The transverse-field Ising model on an 8-site fragment of the triangular lattice, at Γ = 1.5

With Pauli matrices on 8 sites, H = C − Γ Σ Xᵢ and C = Σ J ZᵢZⱼ over 11 bonds:
J = 1 on 1–3, 1–4, 2–5, 2–6, 3–4, 3–7, 4–5, 4–7, 5–6, 5–8, 6–8
Bound the lowest energy E₀.

Bounds are rounded outwards (lower ones down, upper ones up), and the values g(b) are rounded down before they are summed. Errors come from the printed bounds.

C is least, −7, in 2 configurations, such as {1,5,6,7} down, which frustrates 3–4, 5–6. So −7 − 8×1.5 = −19 ≤ E₀ ≤ −12, the energy with every X = 1. Give each site half of its bonds' energy, of size at most ½Σ|J|. Xᵢ anticommutes with that, so E₀ ≥ −4×√(1.5² + 1²) − 2×√(1.5² + 1.5²) − 2×√(1.5² + 2²) ≥ −16.454. That ignores frustration. Sharing out only 0.85C, and bounding the rest by C's minimum, E₀ ≥ −0.15×7 − 4×√(1.5² + 0.85²) − 2×√(1.5² + 1.275²) − 2×√(1.5² + 1.7²) ≥ −16.419.

No off-diagonal element is positive, so E₀ ≥ min Hψ/ψ over configurations, for any ψ > 0 (Barta). Take ψ = r^(C/2) with r = 0.767. If flipping site i raises C by 2bᵢ, then Hψ/ψ = Σ g(bᵢ) with g(b) = −b/2 − 1.5×0.767ᵇ, which is at least −2.52 at b = 4, −2.177 at 3, −1.883 at 2, −1.651 at 1, −1.5 at 0, −1.456 at −1, −1.55 at −2, −1.825 at −3, −2.335 at −4. The worst configuration at each value of C:
C | configurations | down spins of the worst | Hψ/ψ
−7 | 2 | {1,5,6,7} | 6g(2) + 2g(1) ≥ −14.6
−5 | 18 | {1,5,7} | g(4) + 3g(2) + g(1) + 2g(0) + g(−1) ≥ −14.276
−3 | 56 | {1,3,5,7} | 2g(4) + 4g(0) + 2g(−1) ≥ −13.952
−1 | 72 | {3,6} | 2g(3) + 4g(0) + 2g(−2) ≥ −13.454
1 | 44 | {3,4} | 3g(2) + g(1) + 3g(−2) + g(−3) ≥ −13.775
3 | 28 | {1,7} | 2g(2) + g(1) + g(0) + 2g(−2) + g(−3) + g(−4) ≥ −14.177
5 | 24 | {3} | g(3) + 2g(0) + 3g(−2) + g(−3) + g(−4) ≥ −13.987
7 | 8 | {1} | g(2) + g(−1) + 4g(−2) + g(−3) + g(−4) ≥ −13.699
9 | 2 | {1,3,4,7} | 6g(−2) + 2g(−3) ≥ −12.95
11 | 2 | {} | 4g(−2) + 2g(−3) + 2g(−4) ≥ −14.52
So Barta's bound is E₀ ≥ −14.6.

The eigenvector certifies −13.42444 ≤ E₀ ≤ −13.42443. It has mean X ≈ 0.90, and weight ≈ 0.066 on the 2 minima of C. Optimized Barta and Rayleigh bounds, with sizes counted after symmetry, and errors from that upper end relative to the 1.42443 that it gains below −12:
  log ψ ∝ C (1 parameter): −14.584 (81%) and −13.377 (3.3%)
  a weight per bond (4 parameters): −14.153 (51%) and −13.395 (2.1%)
  + ZᵢZⱼ at distance 2 (7 parameters): −13.625 (14%) and −13.4232 (0.086%)
  + all ZᵢZⱼ (10 parameters): −13.538 (8.0%) and −13.42392 (0.036%)
  + any function of each bᵢ (13 parameters): −13.465 (2.8%) and −13.42431 (<0.01%)
Minimizing ⟨H⟩ subject only to ⟨O†O⟩ ≥ 0 needs no enumeration. It gives −13.524 (7.0%; 33 moments) with O spanned by 1 and single Paulis, −13.524 (7.0%; 57 moments) with bond ZZ too and −13.42480 (0.026%; 257 moments, 0.1 s) with all bond strings.

The two simple lower bounds at other fields, each retuned, with wC shared out among the sites and the rest bounded by C's minimum:
Γ | w | anticommutation ≥ | r | Barta ≥ | E₀ ≤
0.25 | 0.15 | −8.57 | 0.48 | −7.59 | −7.15
1 | 0.6 | −13.28 | 0.7 | −11.34 | −10.01
3 | 1 | −26.57 | 0.861 | −25.51 | −24.78
10 | 1 | −80.82 | 0.9526 | −80.51 | −80.26